Is there a gap in the truncated ν = 1/3 Haldane pseudopotential on a thin cylinder?

Spinless fermions fill an infinite row of Landau orbitals, at any filling, with H = Σ(nᵢnᵢ₊₂ + κqᵢ†qᵢ), qᵢ = cᵢ₊₁cᵢ₊₂ − λcᵢcᵢ₊₃, κ = 2 and λ = 2. Each nᵢnᵢ₊₂ is shared equally by the two four-site terms that contain it. In occupation numbers H = Σhᵢ, where hᵢ acts on 4 consecutive sites as 10P₁ + (1/2)P₂ + (5/2)P₃ + (17/2)P₄ + 11P₅, with orthogonal projectors on
P₁: |0110⟩ − 2|1001⟩
P₂: the span of |0101⟩, |1010⟩
P₃: the span of |0111⟩, |1110⟩
P₄: the span of |1011⟩, |1101⟩
P₅: |1111⟩
Bound Δ, the infimum of the positive spectrum over all finite defects and domain walls between zero-energy states.

Lower bounds on the levels εₘ are rounded down.

The moves conserve the count N(1). Up to period 3, the repeating pattern on which no term acts is 0.

Upper bounds. H maps a finite defect in such patterns only to other shapes and positions of it, and any positive level among these is at least Δ. A search of hundreds of defects for low levels gave these examples:
- …000 110111 000… and …000 1001111 000… form a closed class, which stays in place. On it H = [[24,−4], [−4,24]]. Here the lowest level is 20.
- …000 11 000… and …000 1001 000… form a closed class, which stays in place. On it H = [[2,−4], [−4,8]]. Here there is 1 zero mode, and the next level is 10.
- …000 101 000… cannot move. On it H = 1.

On 5 sites, h₁+h₂ splits the strings on which it acts into connected classes:
00101 (and 1 more with this spectrum): 1/2
00110 01001 (and 1 more with this spectrum): [[2,−4], [−4,8]], eigenvalues 0, 10
00111 (and 1 more with this spectrum): 5/2
01010 (and 1 more with this spectrum): 1
01011 (and 1 more with this spectrum): 9
01101 10011 (and 1 more with this spectrum): [[21,−8], [−8,16]]/2, characteristic polynomial 2x² − 37x + 136, eigenvalues (37 − √281)/4, (37 + √281)/4
01110: 5
01111 (and 1 more with this spectrum): 27/2
10111 (and 1 more with this spectrum): 11
11011: 17
11111: 22

On 7 sites, h₁+h₂+h₃+h₄ has these lowest classes:
0000101 (and 3 more with this spectrum): 1/2
0000111 (and 3 more with this spectrum): 5/2
0001010 (and 2 more with this spectrum): 1
0001101 0010011 (and 1 more with this spectrum): [[21,−8], [−8,16]]/2, characteristic polynomial 2x² − 37x + 136, eigenvalues (37 − √281)/4, (37 + √281)/4
0001110 (and 2 more with this spectrum): 5
0010101 (and 1 more with this spectrum): 3/2
0010110 0011001 0100101 (and 1 more with this spectrum): [[22,−8,0], [−8,20,−8], [0,−8,17]]/2, characteristic polynomial 2x³ − 59x² + 513x − 1246, eigenvalues 4.07, 9.76, 15.7
0011010 0100110 0101001 (and 1 more with this spectrum): [[11,−4,0], [−4,10,−4], [0,−4,9]], characteristic polynomial (x − 10)(x² − 20x + 67), eigenvalues 10 − √33, 10, 10 + √33
0101010 (and 1 more with this spectrum): 2
0110001 1000110 1001001: [[2,0,−4], [0,2,−4], [−4,−4,16]], eigenvalues 0, 2, 18
0110101 1001101 1010011 (and 1 more with this spectrum): [[23,−8,0], [−8,37,−8], [0,−8,17]]/2, characteristic polynomial (2x − 21)(4x² − 112x + 567), eigenvalues (28 − √217)/2, 21/2, (28 + √217)/2

Lower bounds. Let εₘ be the least nonzero level of m consecutive terms with open ends. Terms more than 3 apart commute, so their products are ≥ 0, and ‖h‖ ≤ 11. Squaring the block and adding its translates, as Knabe did, then gives Δ ≥ (mεₘ − 3² × 11)/(m − 3), which no length below makes positive. A semidefinite program also looks for a γ for which H² − γH splits into positive m-term pieces and positive distant products, so Δ ≥ γ.
m | largest matrix | εₘ ≥ | in the class of | unknowns in the program | γ | seconds
4 | 3 | 1/2 | 0000101 | 58 | fails (≈ −6.0) | 0.07
5 | 6 | 1/2 | 00000101 | 138 | fails (≈ −6.0) | 0.1
6 | 6 | 1/2 | 000000101 | 327 | fails (≈ −6.0) | 0.3
7 | 10 | 0.499999 | 0000000101 | 760 | fails (≈ −0.37) | 0.8
8 | 10 | 0.499999 | 00000000101 | 1756 | fails (≈ −0.37) | 3
9 | 20 | 0.499999 | 000000000101 | – | not run | 1

So Δ ≤ 1, and none of these lower bounds is positive.